Borromean windows of ABCD and its parts, in Gaussian wells

Particles move in the three-dimensional continuum at zero total momentum, with H = Σkᵢpᵢ² + gΣxᵢⱼ v(rᵢⱼ), p = −i∇ and v(r) = −exp(−r²). Here k = ħ²/2m is 1/4 for A, 1 for B, 1 for C and 1/10 for D, and x is 1 for AB, 0.85 for AC, 0.24 for AD, 1.6 for BC, 0 for BD and 0.44 for CD. For ABC, ABD, ACD, BCD and ABCD, numbered as written, bound the critical g above which H has negative spectrum. Which can be bound while none of their parts is?

Bounds are rounded outwards (lower ones down, upper ones up), which can only narrow a proved window. The table's ratios come from the printed bounds, and are also rounded outwards.

Counting nodes at zero energy shows that p² + gv first binds at g₀ ∈ [2.684, 2.6841]. So a pair binds at g₀(kᵢ + kⱼ)/x, which is in [3.355, 3.356] for AB, [3.947, 3.948] for AC, [3.914, 3.915] for AD, [3.355, 3.356] for BC and [6.710, 6.711] for CD.
If the kinetic energy T is at least Σaᵢⱼpᵢⱼ², with each pᵢⱼ conjugate to rᵢⱼ, then H ≥ 0 for g ≤ g₀ min(a/x). The naive shares (kᵢ + kⱼ)/(number of bodies − 1) drop each pair's overall motion, and Hall and Post's (kᵢ + kⱼ)(mᵢ + mⱼ)/Σm do not. Better still, take a simplex with squared edges Dᵢⱼ, put (Dⱼₗ − Dᵢₗ)/2Dᵢⱼ of each spectator's pₗ into pᵢⱼ, match T whenever pᵢ = −pⱼ and the rest vanish, and tune D until a is nearly proportional to x. Shares and their equations are exact rationals, used unrounded, and decimals of a/x are rounded down. In the other direction, a trial state has negative energy above g = ⟨T⟩/⟨−Σxv⟩.

ABC. For AB, AC and BC, the naive a/x = (5/8, 25/34, 5/8) gives 1.677, and Hall and Post's (25/24, 1.225, 5/12) gives only 1.118. Edges D₁₂ = 22, D₁₃ = 24 and D₂₃ = 29 give p₁₂ = (p₁ − p₂)/2 + (5/44)p₃, p₁₃ = (p₁ − p₃)/2 + (7/48)p₂ and p₂₃ = (p₂ − p₃)/2 + (1/29)p₁. Matching needs
a₁₂ + 0.1254 a₁₃ + 0.2167 a₂₃ ≈ 1.25
0.1493 a₁₂ + a₁₃ + 0.2857 a₂₃ ≈ 1.25
0.3765 a₁₂ + 0.4171 a₁₃ + a₂₃ ≈ 2
so T ≈ 0.8613 p₁₂² + 0.7297 p₁₃² + 1.371 p₂₃². Now a/x ≥ (0.8612, 0.8584, 0.8570), and nothing binds up to 2.300. A Gaussian with ⟨r²⟩ ≈ (2.69, 2.86, 3.38) has ⟨T⟩ ≤ 2.208 and ⟨Σxv⟩ ≤ −0.6581, so its energy is negative from g = 3.356.

ABD. For AB and AD, the naive a/x = (5/8, 35/48) gives 1.677, and Hall and Post's (5/12, 49/36) gives only 1.118. Better, D's motion relative to AB has the kinetic coefficient 3/10, which its own pairs can share, and that holds them unbound up to g₀ × (3/10)/0.24 ≥ 3.355. So AB's bound, 3.355, applies to ABD too. A Gaussian with ⟨r²⟩ ≈ (2.91, 3.51, 5.45) has ⟨T⟩ ≤ 1.164 and ⟨Σxv⟩ ≤ −0.2376, so its energy is negative from g = 4.899.

ACD. For AC, AD and CD, the naive a/x = (25/34, 35/48, 5/4) gives 1.957, and Hall and Post's (0.4901, 49/36, 11/6) gives only 1.315. Edges D₁₂ = 57, D₁₃ = 29 and D₂₃ = 59 give p₁₂ = (p₁ − p₂)/2 + (5/19)p₃, p₁₃ = (p₁ − p₃)/2 + (1/29)p₂ and p₂₃ = (p₂ − p₃)/2 − (14/59)p₁. Matching needs
a₁₂ + 0.2167 a₁₃ + 0.5436 a₂₃ ≈ 1.25
0.0561 a₁₂ + a₁₃ + 0.0690 a₂₃ ≈ 0.35
0.5824 a₁₂ + 0.2857 a₁₃ + a₂₃ ≈ 1.1
so T ≈ 0.9303 p₁₂² + 0.2645 p₁₃² + 0.4826 p₂₃². Now a/x ≥ (1.094, 1.102, 1.096), and nothing binds up to 2.936. A Gaussian with ⟨r²⟩ ≈ (3.31, 2.05, 3.57) has ⟨T⟩ ≤ 1.230 and ⟨Σxv⟩ ≤ −0.2845, so its energy is negative from g = 4.324.

BCD. For BC and CD, the naive a/x = (5/8, 5/4) gives 1.677, and Hall and Post's (5/24, 55/24) gives only 0.559. Better, D's motion relative to BC has the kinetic coefficient 3/5, which its own pairs can share, and that holds them unbound up to g₀ × (3/5)/0.44 ≥ 3.660. So BC's bound, 3.355, applies to BCD too.

ABCD. For AB, AC, AD, BC and CD, the naive a/x = (5/12, 0.4901, 0.4861, 5/12, 5/6) gives 1.118, and Hall and Post's (0.3906, 0.4595, 1.276, 5/32, 55/32) gives only 0.419. Edges D₁₂ = 107, D₁₃ = 106, D₁₄ = 86, D₂₃ = 137, D₂₄ = 147 and D₃₄ = 135 give p₁₂ = (p₁ − p₂)/2 + (31/214)p₃ + (61/214)p₄, p₁₃ = (p₁ − p₃)/2 + (15/106)p₂ + (49/212)p₄, p₁₄ = (p₁ − p₄)/2 + (10/43)p₂ + (29/172)p₃, p₂₃ = (p₂ − p₃)/2 − (1/274)p₁ − (6/137)p₄, p₂₄ = (p₂ − p₄)/2 − (1/14)p₁ − (1/147)p₃ and p₃₄ = (p₃ − p₄)/2 − (2/27)p₁ + (1/27)p₂. Matching needs
a₁₂ + 0.1285 a₁₃ + 0.0715 a₁₄ + 0.2537 a₂₃ + (16/49) a₂₄ + (1/81) a₃₄ ≈ 1.25
0.1261 a₁₂ + a₁₃ + 0.1098 a₁₄ + 0.2464 a₂₃ + 0.0042 a₂₄ + 0.3296 a₃₄ ≈ 1.25
0.0462 a₁₂ + 0.0723 a₁₃ + a₁₄ + 0.0016 a₂₃ + (9/49) a₂₄ + 0.1814 a₃₄ ≈ 0.35
0.4158 a₁₂ + 0.4115 a₁₃ + 0.0041 a₁₄ + a₂₃ + 0.2568 a₂₄ + 0.2143 a₃₄ ≈ 2
0.6163 a₁₂ + 0.0080 a₁₃ + 0.5366 a₁₄ + 0.2957 a₂₃ + a₂₄ + 0.2884 a₃₄ ≈ 1.1
0.0197 a₁₂ + 0.5346 a₁₃ + 0.4470 a₁₄ + 0.2081 a₂₃ + 0.2432 a₂₄ + a₃₄ ≈ 1.1
so T ≈ 0.8131 p₁₂² + 0.6873 p₁₃² + 0.1956 p₁₄² + 1.301 p₂₃² + 0.0002444 p₂₄² + 0.3583 p₃₄². Now a/x ≥ (0.8130, 0.8085, 0.8150, 0.8133, 0.8142), and nothing binds up to 2.170. A Gaussian with ⟨r²⟩ ≈ (2.77, 2.74, 2.37, 3.44, 3.88, 3.56) has ⟨T⟩ ≤ 2.490 and ⟨Σxv⟩ ≤ −0.7838, so its energy is negative from g = 3.177.

Sums of correlated Gaussians (their number and time in brackets) give upper bounds. A cluster also has negative spectrum once any part of it does, which gives the better upper bound 3.356 for ABD (from AB) and 3.356 for BCD (from BC). The last column is the critical g relative to the g at which one of the cluster's pairs first binds, so it is at most 1.
cluster | critical g ≥ | ≤, small basis | ≤, large basis | ratio
ABC | 2.300 | 2.775 (8, 0.08 s) | 2.747 (32, 0.4 s) | [0.685, 0.819]
ABD | 3.355 | 3.374 (8, 0.08 s) | 3.358 (32, 0.9 s) | [0.999, 1.000]
ACD | 2.936 | 3.509 (8, 0.1 s) | 3.470 (32, 0.8 s) | [0.749, 0.887]
BCD | 3.355 | 3.362 (8, 0.1 s) | 3.358 (32, 0.5 s) | [0.999, 1.000]
ABCD | 2.170 | 2.714 (10, 0.2 s) | 2.678 (48, 2.2 s) | [0.646, 0.799]
ABC is bound with no bound part for 2.747 < g ≤ 3.355. For ABD no window below the pair's 3.355 is proved. ACD is bound with no bound part for 3.470 < g ≤ 3.914. BCD has exactly the critical g of BC, and so no window. ABCD has negative spectrum before any pair does, but ABC is only excluded up to 2.300, so which of them binds first is undecided.